Three-index inequalities that P, Q and G leave violated

Example 1: carbamic acid, in the valence orbitals of 6-31G

Carbamic acid (CH₃NO₂, SMILES NC(=O)O, with its heavy atoms numbered from the left). Its nuclei are fixed at these points, in Å:
N 0.279 −1.253 0
C −0.125 0.033 0
O3 −1.268 0.406 0
O4 0.934 0.875 0
H5 1.257 −1.476 0
H6 −0.409 −1.983 0
H7 0.613 1.787 0
We keep 24 electrons in 19 localized RHF/6-31G valence orbitals, freeze 8 core electrons and leave out everything beyond the span of the intrinsic atomic orbitals (built on a minimal ANO-RCC basis). Filled in Hartree–Fock: 1 = pz(N), 2 = σ(N–C), 3 = σ(N–H5), 4 = σ(N–H6), 5 = σ(C–O3), 6 = πz(C–O3), 7 = σ(C–O4), 8 = sp(O3), 9 = p(O3), 10 = sp(O4), 11 = pz(O4), 12 = σ(O4–H7). Empty: 13 = σ*(N–C), 14 = σ*(N–H5), 15 = σ*(N–H6), 16 = σ*(C–O3), 17 = πz*(C–O3), 18 = σ*(C–O4), 19 = σ*(O4–H7).

H is the Hamiltonian in these orbitals, defined by its integrals rounded to doubles, and E₀ is its lowest singlet energy, in this finite basis and not the continuum. Energies are in millihartree, measured from the Hartree–Fock energy, rounded to −243.70686 hartree. Hartree–Fock means the solution that our iterations reach, which need not be the lowest. Bounds are proved, rounding errors included, and other numbers are only computed. The bounds are rounded outwards, and the windows between them come from the printed numbers. A solve can stop short of its optimum, usually by under 0.1 millihartree, so two solves of the same program can differ slightly.

A lower bound L comes from a semidefinite program that writes H − L as a sum of squares, plus terms that vanish at this electron number and spin. The P, Q and G conditions supply the squares O†O in which O is a sum of terms a_p a_q (P), of terms a†_p a†_q (Q), or of terms a†_p a_q and a constant (G). The T2′ condition supplies (C + u)†(C + u) + (C + v)(C + v)†, whose three-body parts cancel. Here C is a sum of cubic terms a†_p a_q a_r, and u and v are sums of single annihilators. The T1 condition supplies C†C + CC† with C a sum of terms a_p a_q a_r. For a singlet, T1 and T2′ each split by the spin of C, into a doublet and a quartet part. The quartet part of T2′ has no u or v, so it is plain T2. The dual program minimizes the energy over one- and two-electron density matrices that give the vanishing terms a zero mean and no allowed square a negative one. No real state need have these relaxed density matrices. A square's mean is a quadratic form in its coefficients, so each condition says that this form's matrix has no negative eigenvalue. To write it, we normal-order the terms with respect to Hartree–Fock, and count distinct products of spin-orbital operators as orthonormal.

An upper bound comes from a trial state, for which we try two or more choices of orbitals and starting point, suggested by a rough solve with the whole T2′ doublet, and keep the most promising. Apart from the bound, we compute the state's second-order perturbation correction, from a random sample of its terms if there are too many to sum.

A selected-CI trial state of about 1 million determinants in localized orbitals gives E₀ ≤ −208.1, and second-order perturbation theory would lower its energy by 0.15. P, Q and G give E₀ ≥ −263.0, so the window between the bounds is 54.9 wide.

We show by hand that no state has the relaxed density matrices of P, Q and G. Any C that is cubic in creators and annihilators has {C†, C} = C†C + CC† ≥ 0, and this anticommutator is at most a two-electron operator. To find short C that violate it, we take the terms that weigh most in the lowest eigenvectors of the T1 and T2 matrices, up to 900 for each spin and symmetry, and run a beam search over sums of up to four of them. Here are a few, picked for both violation and variety, with their coefficients rounded to integers. Spin orbitals are written as an orbital's number and a spin, n is a†a, and means are in thousandths. Everything is real, so ⟨{B†, A}⟩ = ⟨{A†, B}⟩.

Inequality 1 is of type T2, on 4 = σ(N–H6), 15 = σ*(N–H6) and 17 = πz*(C–O3).
Let C = a†17↓ a4↓ a15↑.
{C†, C} = n17↓ + n4↓ n15↑ − n15↑ n17↓ − n4↓ n17↓
operator | trial state | relaxed
n17↓ | 32.77 | 50.87
n4↓ n15↑ | 2.74 | 3.09
n15↑ n17↓ | 0.92 | 9.91
n4↓ n17↓ | 32.08 | 45.36
At the relaxed density matrices:
⟨{C†, C}⟩ = 50.87 + 3.09 − 9.91 − 45.36 = −1.31
That is negative, where the trial state gives 2.51. Imposing T2′ on this triple of orbitals, with every choice of spins and any u and v, raises the lower bound by 0.02.

Inequality 2 is of type T2, on 1 = pz(N), 4 = σ(N–H6), 15 = σ*(N–H6) and 17 = πz*(C–O3).
Let A = a†1↓ a17↑ a1↑ and B = a†4↓ a15↑ a1↑.
{A†, A} = n1↓ + n1↑ n17↑ − n1↑ n1↓ − n1↓ n17↑
{B†, B} = n4↓ + n1↑ n15↑ − n1↑ n4↓ − n4↓ n15↑
{A†, B} = −a†17↑ a†4↓ a1↓ a15↑
operator | trial state | relaxed
n1↓ | 992.02 | 984.19
n1↑ n17↑ | 26.06 | 35.99
n1↑ n1↓ | 986.99 | 977.83
n1↓ n17↑ | 30.03 | 43.18
a†17↑ a†4↓ a1↓ a15↑ | 1.42 | 3.74
n4↓ | 989.76 | 987.09
n1↑ n15↑ | 9.89 | 8.83
n1↑ n4↓ | 982.37 | 974.93
n4↓ n15↑ | 2.74 | 3.09
At the relaxed density matrices:
⟨{A†, A}⟩ = 984.19 + 35.99 − 977.83 − 43.18 = −0.83
⟨{B†, B}⟩ = 987.09 + 8.83 − 974.93 − 3.09 = 17.90
⟨{A†, B}⟩ = −3.74
Take C = 4A + B. Then ⟨{C†, C}⟩ = −16·0.83 + 17.90 − 8·3.74 = −25.30.
That is negative, where the trial state gives 20.14. Imposing T2′ on these triples of orbitals, with every choice of spins and any u and v, raises the lower bound by 0.04.

Inequality 3 is of type T1, on 1 = pz(N), 4 = σ(N–H6) and 15 = σ*(N–H6).
Let A = a15↑ a4↑ a1↓ and B = a4↑ a1↑ a15↓.
{A†, A} = 1 − n4↑ − n15↑ − n1↓ + n4↑ n15↑ + n1↓ n4↑ + n1↓ n15↑
{B†, B} = 1 − n1↑ − n4↑ − n15↓ + n1↑ n4↑ + n1↑ n15↓ + n4↑ n15↓
{A†, B} = −a†15↑ a†1↓ a15↓ a1↑
operator | trial state | relaxed
n4↑ | 989.76 | 987.09
n15↑ | 10.44 | 14.92
n1↓ | 992.02 | 984.19
n4↑ n15↑ | 1.31 | 2.32
n1↓ n4↑ | 982.37 | 974.93
n1↓ n15↑ | 9.73 | 8.13
a†15↑ a†1↓ a15↓ a1↑ | −0.16 | −0.70
n1↑ | 992.02 | 984.19
n15↓ | 10.44 | 14.92
n1↑ n4↑ | 982.01 | 974.73
n1↑ n15↓ | 9.73 | 8.13
n4↑ n15↓ | 2.74 | 3.09
At the relaxed density matrices:
⟨{A†, A}⟩ = 1000 − 987.09 − 14.92 − 984.19 + 2.32 + 974.93 + 8.13 = −0.82
⟨{B†, B}⟩ = 1000 − 984.19 − 987.09 − 14.92 + 974.73 + 8.13 + 3.09 = −0.25
⟨{A†, B}⟩ = 0.70
Take C = A − B. Then ⟨{C†, C}⟩ = −0.82 − 0.25 − 2·0.70 = −2.47.
That is negative, where the trial state gives 3.13. Imposing T1 on these triples of orbitals, with every choice of spins, raises the lower bound by 0.03.

Inequality 4 is of type T1, on 2 = σ(N–C), 5 = σ(C–O3), 6 = πz(C–O3), 8 = sp(O3) and 16 = σ*(C–O3).
Let A = a16↑ a6↑ a5↑, B = a16↑ a8↑ a6↑ and D = a16↑ a6↑ a2↑.
{A†, A} = 1 − n5↑ − n6↑ − n16↑ + n5↑ n6↑ + n5↑ n16↑ + n6↑ n16↑
{B†, B} = 1 − n6↑ − n8↑ − n16↑ + n6↑ n8↑ + n6↑ n16↑ + n8↑ n16↑
{D†, D} = 1 − n2↑ − n6↑ − n16↑ + n2↑ n6↑ + n2↑ n16↑ + n6↑ n16↑
{A†, B} = a†5↑ a8↑ − n6↑ a†5↑ a8↑ − n16↑ a†5↑ a8↑
{A†, D} = −a†5↑ a2↑ + n6↑ a†5↑ a2↑ + n16↑ a†5↑ a2↑
{B†, D} = a†8↑ a2↑ − n6↑ a†8↑ a2↑ − n16↑ a†8↑ a2↑
operator | trial state | relaxed
n5↑ | 990.90 | 988.78
n6↑ | 979.42 | 973.92
n16↑ | 11.66 | 14.62
n5↑ n6↑ | 971.61 | 963.71
n5↑ n16↑ | 3.65 | 3.98
n6↑ n16↑ | 9.25 | 9.79
a†5↑ a8↑ | 3.47 | 4.56
n6↑ a†5↑ a8↑ | 2.78 | 3.97
n16↑ a†5↑ a8↑ | 2.97 | 4.01
a†5↑ a2↑ | 1.33 | 1.00
n6↑ a†5↑ a2↑ | 1.02 | 1.03
n16↑ a†5↑ a2↑ | 0.97 | 1.36
n8↑ | 997.88 | 996.72
n6↑ n8↑ | 977.70 | 971.07
n8↑ n16↑ | 10.25 | 12.17
a†8↑ a2↑ | −0.36 | −0.02
n6↑ a†8↑ a2↑ | −0.20 | 0.07
n16↑ a†8↑ a2↑ | −0.34 | −0.20
n2↑ | 989.76 | 986.17
n2↑ n6↑ | 969.46 | 964.33
n2↑ n16↑ | 11.12 | 9.70
At the relaxed density matrices:
⟨{A†, A}⟩ = 1000 − 988.78 − 973.92 − 14.62 + 963.71 + 3.98 + 9.79 = 0.16
⟨{B†, B}⟩ = 1000 − 973.92 − 996.72 − 14.62 + 971.07 + 9.79 + 12.17 = 7.77
⟨{D†, D}⟩ = 1000 − 986.17 − 973.92 − 14.62 + 964.33 + 9.70 + 9.79 = 9.11
⟨{A†, B}⟩ = 4.56 − 3.97 − 4.01 = −3.42
⟨{A†, D}⟩ = −1.00 + 1.03 + 1.36 = 1.39
⟨{B†, D}⟩ = −0.02 − 0.07 + 0.20 = 0.11
Take C = 5A + 2B − D. Then ⟨{C†, C}⟩ = 25·0.16 + 4·7.77 + 9.11 − 20·3.42 − 10·1.39 − 4·0.11 = −38.55.
That is negative, where the trial state gives 52.28. Imposing T1 on these triples of orbitals, with every choice of spins, raises the lower bound by 0.10.

Inequality 5 is of type T2, on 2 = σ(N–C), 3 = σ(N–H5), 13 = σ*(N–C), 14 = σ*(N–H5) and 15 = σ*(N–H6).
Let A = a†15↓ a14↑ a3↑, B = a†14↓ a13↑ a3↑, D = a†14↓ a13↑ a2↑ and F = a†3↓ a14↑ a13↑.
{A†, A} = n15↓ + n3↑ n14↑ − n3↑ n15↓ − n14↑ n15↓
{B†, B} = n14↓ + n3↑ n13↑ − n3↑ n14↓ − n13↑ n14↓
{D†, D} = n14↓ + n2↑ n13↑ − n2↑ n14↓ − n13↑ n14↓
{F†, F} = n3↓ + n13↑ n14↑ − n3↓ n13↑ − n3↓ n14↑
{A†, B} = −a†14↑ a†14↓ a15↓ a13↑
{A†, D} = 0
{A†, F} = −a†3↑ a†3↓ a15↓ a13↑
{B†, D} = n13↑ a†3↑ a2↑ − n14↓ a†3↑ a2↑
{B†, F} = a†3↑ a†3↓ a14↓ a14↑
{D†, F} = a†2↑ a†3↓ a14↓ a14↑
operator | trial state | relaxed
n15↓ | 10.44 | 14.92
n3↑ n14↑ | 1.52 | 2.45
n3↑ n15↓ | 9.67 | 10.02
n14↑ n15↓ | 0.79 | 7.08
a†14↑ a†14↓ a15↓ a13↑ | −0.16 | 0.04
a†3↑ a†3↓ a15↓ a13↑ | 5.46 | 27.45
n14↓ | 10.60 | 15.02
n3↑ n13↑ | 11.91 | 10.58
n3↑ n14↓ | 2.91 | 3.21
n13↑ n14↓ | 0.76 | 7.64
n13↑ a†3↑ a2↑ | 1.05 | 1.84
n14↓ a†3↑ a2↑ | 0.82 | 1.08
a†3↑ a†3↓ a14↓ a14↑ | −83.75 | −96.38
n2↑ n13↑ | 4.32 | 2.83
n2↑ n14↓ | 9.89 | 8.89
a†2↑ a†3↓ a14↓ a14↑ | 9.01 | 15.09
n3↓ | 989.83 | 987.14
n13↑ n14↑ | 0.30 | 7.42
n3↓ n13↑ | 11.90 | 10.20
n3↓ n14↑ | 2.91 | 3.21
At the relaxed density matrices:
⟨{A†, A}⟩ = 14.92 + 2.45 − 10.02 − 7.08 = 0.27
⟨{B†, B}⟩ = 15.02 + 10.58 − 3.21 − 7.64 = 14.75
⟨{D†, D}⟩ = 15.02 + 2.83 − 8.89 − 7.64 = 1.32
⟨{F†, F}⟩ = 987.14 + 7.42 − 10.20 − 3.21 = 981.15
⟨{A†, B}⟩ = −0.04
⟨{A†, F}⟩ = −27.45
⟨{B†, D}⟩ = 1.84 − 1.08 = 0.76
⟨{B†, F}⟩ = −96.38
⟨{D†, F}⟩ = 15.09
Take C = 10A + 5B − 5D + F. Then ⟨{C†, C}⟩ = 100·0.27 + 25·14.75 + 25·1.32 + 981.15 − 100·0.04 − 20·27.45 − 50·0.76 − 10·96.38 − 10·15.09 = −295.80.
That is negative, where the trial state gives 670.77. Imposing T2′ on these triples of orbitals, with every choice of spins and any u and v, raises the lower bound by 0.14.

Now we try longer operators. For each condition below we find the lowest eigenvector of its whole matrix at the relaxed density matrices of P, Q and G. We rank its cubic terms by their squared coefficient times their diagonal element's height above that eigenvalue. We take the highest, with every choice of spins on the same orbitals, and impose the condition on those alone, with any u and v for T2′. The eigenvalues are those of that smaller matrix, in thousandths. A negative eigenvalue is a violation, and any above −0.05 is shown as 0.

T2′ doublet:
cubic terms | lowest eigenvalue | fifth | E₀ ≥ | gain
13 | −2.8 | 0 | −263.0 | 0.0
46 | −11.4 | −0.4 | −261.4 | 1.6
160 | −19.5 | −4.4 | −256.7 | 6.3
468 | −26.0 | −11.1 | −245.6 | 17.4
1428 | −30.0 | −18.2 | −228.4 | 34.6
6859 (all) | −31.1 | −24.2 | −210.1 | 52.9

Example 2: carbamic acid with its C–O4 bond stretched to 1.90 Å, in the valence orbitals of 6-31G

The definitions and methods carry over from above, with every symbol now referring to this example.

Carbamic acid (CH₃NO₂, SMILES NC(=O)O, with its heavy atoms numbered from the left), with its C–O4 bond stretched from 1.35 to 1.90 Å. Its nuclei are fixed at these points, in Å:
N 0.159 −1.349 0
C −0.245 −0.063 0
O3 −1.388 0.31 0
O4 1.242 1.12 0
H5 1.137 −1.572 0
H6 −0.529 −2.079 0
H7 0.92 2.032 0
We keep 24 electrons in 19 localized RHF/6-31G valence orbitals, freeze 8 core electrons and leave out everything beyond the span of the intrinsic atomic orbitals (built on a minimal ANO-RCC basis). Filled in Hartree–Fock: 1 = pz(N), 2 = σ(N–C), 3 = σ(N–H5), 4 = σ(N–H6), 5 = σ(C–O3), 6 = πz(C–O3), 7 = σ(C–O4), 8 = sp(O3), 9 = p(O3), 10 = sp(O4), 11 = pz(O4), 12 = σ(O4–H7). Empty: 13 = σ*(N–C), 14 = σ*(N–H5), 15 = σ*(N–H6), 16 = σ*(C–O3), 17 = πz*(C–O3), 18 = σ*(C–O4), 19 = σ*(O4–H7).

Energies are in millihartree, measured from the Hartree–Fock energy, rounded to −243.61313 hartree.

A selected-CI trial state of about 2 million determinants in localized orbitals gives E₀ ≤ −243.4, and second-order perturbation theory would lower its energy by 0.08. P, Q and G give E₀ ≥ −304.1, so the window between the bounds is 60.7 wide.

Inequality 1 is of type T2, on 12 = σ(O4–H7), 18 = σ*(C–O4) and 19 = σ*(O4–H7).
Let C = a†18↓ a19↑ a12↑.
{C†, C} = n18↓ + n12↑ n19↑ − n12↑ n18↓ − n18↓ n19↑
operator | trial state | relaxed
n18↓ | 58.1 | 76.2
n12↑ n19↑ | 2.3 | 4.5
n12↑ n18↓ | 56.2 | 70.4
n18↓ n19↑ | 2.4 | 14.1
At the relaxed density matrices:
⟨{C†, C}⟩ = 76.2 + 4.5 − 70.4 − 14.1 = −3.8
That is negative, where the trial state gives 1.8. Imposing T2′ on this triple of orbitals, with every choice of spins and any u and v, raises the lower bound by 0.31.

Inequality 2 is of type T2, on 12 = σ(O4–H7), 18 = σ*(C–O4) and 19 = σ*(O4–H7).
Let C = a†18↓ a12↓ a19↑.
{C†, C} = n18↓ + n12↓ n19↑ − n18↓ n19↑ − n12↓ n18↓
operator | trial state | relaxed
n18↓ | 58.1 | 76.2
n12↓ n19↑ | 4.0 | 5.9
n18↓ n19↑ | 2.4 | 14.1
n12↓ n18↓ | 56.7 | 71.7
At the relaxed density matrices:
⟨{C†, C}⟩ = 76.2 + 5.9 − 14.1 − 71.7 = −3.7
That is negative, where the trial state gives 3.0. Imposing T2′ on this triple of orbitals, with every choice of spins and any u and v, raises the lower bound by 0.31.

Inequality 3 is of type T1, on 7 = σ(C–O4), 12 = σ(O4–H7) and 19 = σ*(O4–H7).
Let A = a12↑ a7↑ a19↓ and B = a19↑ a12↑ a7↓.
{A†, A} = 1 − n7↑ − n12↑ − n19↓ + n7↑ n12↑ + n7↑ n19↓ + n12↑ n19↓
{B†, B} = 1 − n12↑ − n19↑ − n7↓ + n12↑ n19↑ + n7↓ n12↑ + n7↓ n19↑
{A†, B} = −a†7↑ a†19↓ a7↓ a19↑
operator | trial state | relaxed
n7↑ | 956.5 | 949.2
n12↑ | 988.8 | 986.8
n19↓ | 13.0 | 17.5
n7↑ n12↑ | 946.1 | 937.1
n7↑ n19↓ | 11.1 | 7.6
n12↑ n19↓ | 4.0 | 5.9
a†7↑ a†19↓ a7↓ a19↑ | −0.5 | −2.3
n19↑ | 13.0 | 17.5
n7↓ | 956.5 | 949.2
n12↑ n19↑ | 2.3 | 4.5
n7↓ n12↑ | 947.2 | 939.5
n7↓ n19↑ | 11.1 | 7.6
At the relaxed density matrices:
⟨{A†, A}⟩ = 1000 − 949.2 − 986.8 − 17.5 + 937.1 + 7.6 + 5.9 = −2.9
⟨{B†, B}⟩ = 1000 − 986.8 − 17.5 − 949.2 + 4.5 + 939.5 + 7.6 = −1.9
⟨{A†, B}⟩ = 2.3
Take C = A − B. Then ⟨{C†, C}⟩ = −2.9 − 1.9 − 2·2.3 = −9.4.
That is negative, where the trial state gives 4.2. Imposing T1 on these triples of orbitals, with every choice of spins, raises the lower bound by 0.32.

Inequality 4 is of type T1, on 7 = σ(C–O4), 10 = sp(O4), 12 = σ(O4–H7) and 19 = σ*(O4–H7).
Let A = a19↑ a12↑ a7↑ and B = a19↑ a10↑ a7↑.
{A†, A} = 1 − n7↑ − n12↑ − n19↑ + n7↑ n12↑ + n7↑ n19↑ + n12↑ n19↑
{B†, B} = 1 − n7↑ − n10↑ − n19↑ + n7↑ n10↑ + n7↑ n19↑ + n10↑ n19↑
{A†, B} = −a†12↑ a10↑ + n7↑ a†12↑ a10↑ + n19↑ a†12↑ a10↑
operator | trial state | relaxed
n7↑ | 956.5 | 949.2
n12↑ | 988.8 | 986.8
n19↑ | 13.0 | 17.5
n7↑ n12↑ | 946.1 | 937.1
n7↑ n19↑ | 11.6 | 9.9
n12↑ n19↑ | 2.3 | 4.5
a†12↑ a10↑ | 3.1 | 4.2
n7↑ a†12↑ a10↑ | 2.9 | 3.8
n19↑ a†12↑ a10↑ | 3.1 | 3.7
n10↑ | 996.3 | 994.4
n7↑ n10↑ | 953.0 | 943.9
n10↑ n19↑ | 11.7 | 15.0
At the relaxed density matrices:
⟨{A†, A}⟩ = 1000 − 949.2 − 986.8 − 17.5 + 937.1 + 9.9 + 4.5 = −2.0
⟨{B†, B}⟩ = 1000 − 949.2 − 994.4 − 17.5 + 943.9 + 9.9 + 15.0 = 7.7
⟨{A†, B}⟩ = −4.2 + 3.8 + 3.7 = 3.3
Take C = 2A − B. Then ⟨{C†, C}⟩ = −4·2.0 + 7.7 − 4·3.3 = −13.5.
That is negative, where the trial state gives 5.7. Imposing T1 on these triples of orbitals, with every choice of spins, raises the lower bound by 0.51.

Inequality 5 is of type T2, on 4 = σ(N–H6), 7 = σ(C–O4), 15 = σ*(N–H6), 17 = πz*(C–O3) and 18 = σ*(C–O4).
Let A = a†17↓ a15↑ a4↑, B = a†17↓ a15↑ a7↑ and D = a†17↓ a18↑ a4↑.
{A†, A} = n17↓ + n4↑ n15↑ − n4↑ n17↓ − n15↑ n17↓
{B†, B} = n17↓ + n7↑ n15↑ − n7↑ n17↓ − n15↑ n17↓
{D†, D} = n17↓ + n4↑ n18↑ − n4↑ n17↓ − n17↓ n18↑
{A†, B} = n15↑ a†4↑ a7↑ − n17↓ a†4↑ a7↑
{A†, D} = n4↑ a†15↑ a18↑ − n17↓ a†15↑ a18↑
{B†, D} = a†7↑ a†15↑ a18↑ a4↑
operator | trial state | relaxed
n17↓ | 38.73 | 52.13
n4↑ n15↑ | 2.23 | 4.28
n4↑ n17↓ | 37.71 | 45.90
n15↑ n17↓ | 1.08 | 10.48
n15↑ a†4↑ a7↑ | −0.49 | −0.58
n17↓ a†4↑ a7↑ | 0.22 | 1.61
n4↑ a†15↑ a18↑ | −6.47 | −11.28
n17↓ a†15↑ a18↑ | −0.36 | −0.91
n7↑ n15↑ | 9.76 | 10.27
n7↑ n17↓ | 35.42 | 42.84
a†7↑ a†15↑ a18↑ a4↑ | −0.38 | −0.18
n4↑ n18↑ | 57.08 | 69.46
n17↓ n18↑ | 7.70 | 14.30
At the relaxed density matrices:
⟨{A†, A}⟩ = 52.13 + 4.28 − 45.90 − 10.48 = 0.03
⟨{B†, B}⟩ = 52.13 + 10.27 − 42.84 − 10.48 = 9.08
⟨{D†, D}⟩ = 52.13 + 69.46 − 45.90 − 14.30 = 61.39
⟨{A†, B}⟩ = −0.58 − 1.61 = −2.19
⟨{A†, D}⟩ = −11.28 + 0.91 = −10.37
⟨{B†, D}⟩ = −0.18
Take C = 5A + B + D. Then ⟨{C†, C}⟩ = 25·0.03 + 9.08 + 61.39 − 10·2.19 − 10·10.37 − 2·0.18 = −54.74.
That is negative, where the trial state gives 47.68. Imposing T2′ on these triples of orbitals, with every choice of spins and any u and v, raises the lower bound by 0.06.

Inequality 6 is of type T1, on 1 = pz(N), 2 = σ(N–C), 3 = σ(N–H5), 13 = σ*(N–C), 14 = σ*(N–H5), 15 = σ*(N–H6) and 17 = πz*(C–O3).
Let A = a14↑ a3↑ a1↑, B = a14↑ a2↑ a1↑, D = a15↑ a3↑ a1↑ and F = a17↑ a14↑ a13↑.
{A†, A} = 1 − n1↑ − n3↑ − n14↑ + n1↑ n3↑ + n1↑ n14↑ + n3↑ n14↑
{B†, B} = 1 − n1↑ − n2↑ − n14↑ + n1↑ n2↑ + n1↑ n14↑ + n2↑ n14↑
{D†, D} = 1 − n1↑ − n3↑ − n15↑ + n1↑ n3↑ + n1↑ n15↑ + n3↑ n15↑
{F†, F} = 1 − n13↑ − n14↑ − n17↑ + n13↑ n14↑ + n13↑ n17↑ + n14↑ n17↑
{A†, B} = −a†3↑ a2↑ + n1↑ a†3↑ a2↑ + n14↑ a†3↑ a2↑
{A†, D} = −a†14↑ a15↑ + n1↑ a†14↑ a15↑ + n3↑ a†14↑ a15↑
{A†, F} = −a†1↑ a†3↑ a17↑ a13↑
{B†, D} = a†2↑ a†14↑ a15↑ a3↑
{B†, F} = −a†1↑ a†2↑ a17↑ a13↑
{D†, F} = 0
operator | trial state | relaxed
n1↑ | 989.51 | 977.73
n3↑ | 989.64 | 986.45
n14↑ | 10.74 | 15.56
n1↑ n3↑ | 979.42 | 968.42
n1↑ n14↑ | 10.13 | 8.01
n3↑ n14↑ | 1.60 | 2.45
a†3↑ a2↑ | 2.05 | 2.32
n1↑ a†3↑ a2↑ | 1.77 | 2.72
n14↑ a†3↑ a2↑ | 0.80 | 1.48
a†14↑ a15↑ | −0.19 | −0.17
n1↑ a†14↑ a15↑ | −0.47 | −1.74
n3↑ a†14↑ a15↑ | −0.16 | −0.34
a†1↑ a†3↑ a17↑ a13↑ | 7.49 | 19.50
n2↑ | 988.60 | 984.09
n1↑ n2↑ | 979.22 | 966.05
n2↑ n14↑ | 10.15 | 9.72
a†2↑ a†14↑ a15↑ a3↑ | 0.40 | 0.64
a†1↑ a†2↑ a17↑ a13↑ | −29.13 | −30.68
n15↑ | 11.18 | 17.47
n1↑ n15↑ | 10.58 | 9.32
n3↑ n15↑ | 10.55 | 12.56
n13↑ | 14.37 | 20.24
n17↑ | 38.73 | 52.13
n13↑ n14↑ | 0.33 | 7.65
n13↑ n17↑ | 2.00 | 5.56
n14↑ n17↑ | 0.60 | 8.52
At the relaxed density matrices:
⟨{A†, A}⟩ = 1000 − 977.73 − 986.45 − 15.56 + 968.42 + 8.01 + 2.45 = −0.86
⟨{B†, B}⟩ = 1000 − 977.73 − 984.09 − 15.56 + 966.05 + 8.01 + 9.72 = 6.40
⟨{D†, D}⟩ = 1000 − 977.73 − 986.45 − 17.47 + 968.42 + 9.32 + 12.56 = 8.65
⟨{F†, F}⟩ = 1000 − 20.24 − 15.56 − 52.13 + 7.65 + 5.56 + 8.52 = 933.80
⟨{A†, B}⟩ = −2.32 + 2.72 + 1.48 = 1.88
⟨{A†, D}⟩ = 0.17 − 1.74 − 0.34 = −1.91
⟨{A†, F}⟩ = −19.50
⟨{B†, D}⟩ = 0.64
⟨{B†, F}⟩ = 30.68
Take C = 20A − 7B + 4D + F. Then ⟨{C†, C}⟩ = −400·0.86 + 49·6.40 + 16·8.65 + 933.80 − 280·1.88 − 160·1.91 − 40·19.50 − 56·0.64 − 14·30.68 = −1035.56.
That is negative, where the trial state gives 1182.64. Imposing T1 on these triples of orbitals, with every choice of spins, raises the lower bound by 0.21.

Now we try longer operators.

T1 doublet:
cubic terms | lowest eigenvalue | fifth | E₀ ≥ | gain
15 | −1.4 | 0 | −304.1 | 0.0
49 | −6.8 | 0 | −303.8 | 0.3
150 | −10.9 | −4.3 | −302.3 | 1.8
407 | −12.5 | −6.5 | −299.0 | 5.1
2280 (all) | −12.8 | −9.8 | −281.9 | 22.2

T1 quartet:
cubic terms | lowest eigenvalue | fifth | E₀ ≥ | gain
10 | −0.5 | 0 | −304.1 | 0.0
30 | −3.7 | 0 | −303.7 | 0.4
100 | −5.5 | −0.9 | −302.9 | 1.2
969 (all) | −5.9 | −5.1 | −297.0 | 7.1

T2 quartet:
cubic terms | lowest eigenvalue | fifth | E₀ ≥ | gain
10 | 0 | 0 | −304.1 | 0.0
30 | −1.3 | 0 | −304.1 | 0.0
100 | −5.7 | −0.7 | −303.1 | 1.0
300 | −8.6 | −4.8 | −300.0 | 4.1
3249 (all) | −10.2 | −9.1 | −277.1 | 27.0

T2′ doublet:
cubic terms | lowest eigenvalue | fifth | E₀ ≥ | gain
15 | 0 | 0 | −304.1 | 0.0
45 | −5.9 | 0 | −303.7 | 0.4
156 | −16.7 | −2.0 | −299.1 | 5.0
438 | −25.4 | −9.5 | −286.1 | 18.0
1470 | −32.0 | −19.4 | −262.2 | 41.9
6859 (all) | −33.9 | −29.3 | −246.1 | 58.0